Two strictly correlated electrons in a triple dot

In the continuous plane, the density ρ is a sum of normalized Gaussians ∝ exp(−a|r − R|²) with centres R on the z axis: weight 0.5 with a = 1 at z = 0, weight 1 with a = 1 at z = 1.5 and weight 0.5 with a = 0.5 at z = 5.5. At distance d the two electrons repel with 1/d. V is the least mean repulsion of any plan, a joint distribution of their positions with density ρ.

Bounds on V are rounded outwards (lower ones down, upper ones up). Percentages come from the printed numbers.

Let s be the distance from the z axis. Each electron has ⟨z⟩ = 2.125, a variance of 4.80 in z, and ⟨s²⟩ = 0.625. The mean d² is at most 4(4.80 + 0.625), which would need a fixed centre of mass. As 1/d is falling and convex in d², V ≥ 0.214, which misses by 27% of V (in percentages, the best upper bound below stands for V). Independent electrons would repel by 0.730 (uncertified).

Putting them on opposite sides of the axis keeps ρ and maximizes d² = (z − z′)² + (s + s′)², which leaves a transport problem in the half-plane of (z, s). On a mesh, a plan that pairs cells gives an upper bound. A bilinear Kantorovich potential with u(r) + u(r′) ≤ 1/d everywhere gives V ≥ ∫ρu. Both allow for the curvature of 1/d, at most 2/d³, inside the cells, and for the density beyond the mesh.
cells | V ≥ | V ≤ | gap/V | time
18×6 | 0.258 | 0.298 | 14% | 0.3 s
30×10 | 0.2846 | 0.2932 | 3.0% | 0.5 s
48×16 | 0.28944 | 0.29189 | 0.84% | 4 s
72×24 | 0.29053 | 0.29150 | 0.33% | 31 s
108×36 | 0.29091 | 0.29132 | 0.14% | 310 s

Moving the dots, with their shapes fixed (72×24 cells):
centres | V ≥ | V ≤
0, 0.375, 1.375 | 0.4762 | 0.4782
0, 0.75, 2.75 | 0.4011 | 0.4026
0, 2.25, 8.25 | 0.2276 | 0.2284

The rest is uncertified, from the finest mesh. For an electron at a given z, the table has the density per unit length, the mean number to its left, its partner's mean position and distance, u on and off the axis, and half the Hartree potential on the axis, which an independent partner would give. Only the potentials' slopes are comparable.
z | per length | number to the left | partner's z | distance | u, s = 0 | u, s = 0.6 | ½v_H
−1 | 0.10 | 0.04 | 1.8 | 3.0 | 0.072 | 0.061 | 0.54
0 | 0.34 | 0.27 | 2.4 | 2.7 | 0.206 | 0.186 | 0.88
1 | 0.54 | 0.70 | 4.5 | 4.2 | 0.271 | 0.265 | 1.13
2 | 0.44 | 1.26 | −0.2 | 2.7 | 0.260 | 0.237 | 1.00
3 | 0.07 | 1.49 | 0.2 | 3.0 | 0.126 | 0.114 | 0.58
4 | 0.07 | 1.53 | 0.5 | 3.8 | 0.035 | 0.029 | 0.47
5 | 0.18 | 1.65 | 0.8 | 4.5 | −0.025 | −0.028 | 0.49
6 | 0.18 | 1.85 | 1.2 | 5.0 | −0.071 | −0.073 | 0.45
7 | 0.06 | 1.97 | 1.5 | 5.6 | −0.108 | −0.109 | 0.32

The plan has a correlation coefficient of −0.35 along the axis and −0.76 across it. Its mean d² is 15.1, against the limit of 21.7, and d has mean 3.73 and spread 1.1. With 0.57 electrons below z = 0.75, both lie on one side of it with probability 0.43; the least possible is 0.43, and independence gives 0.59.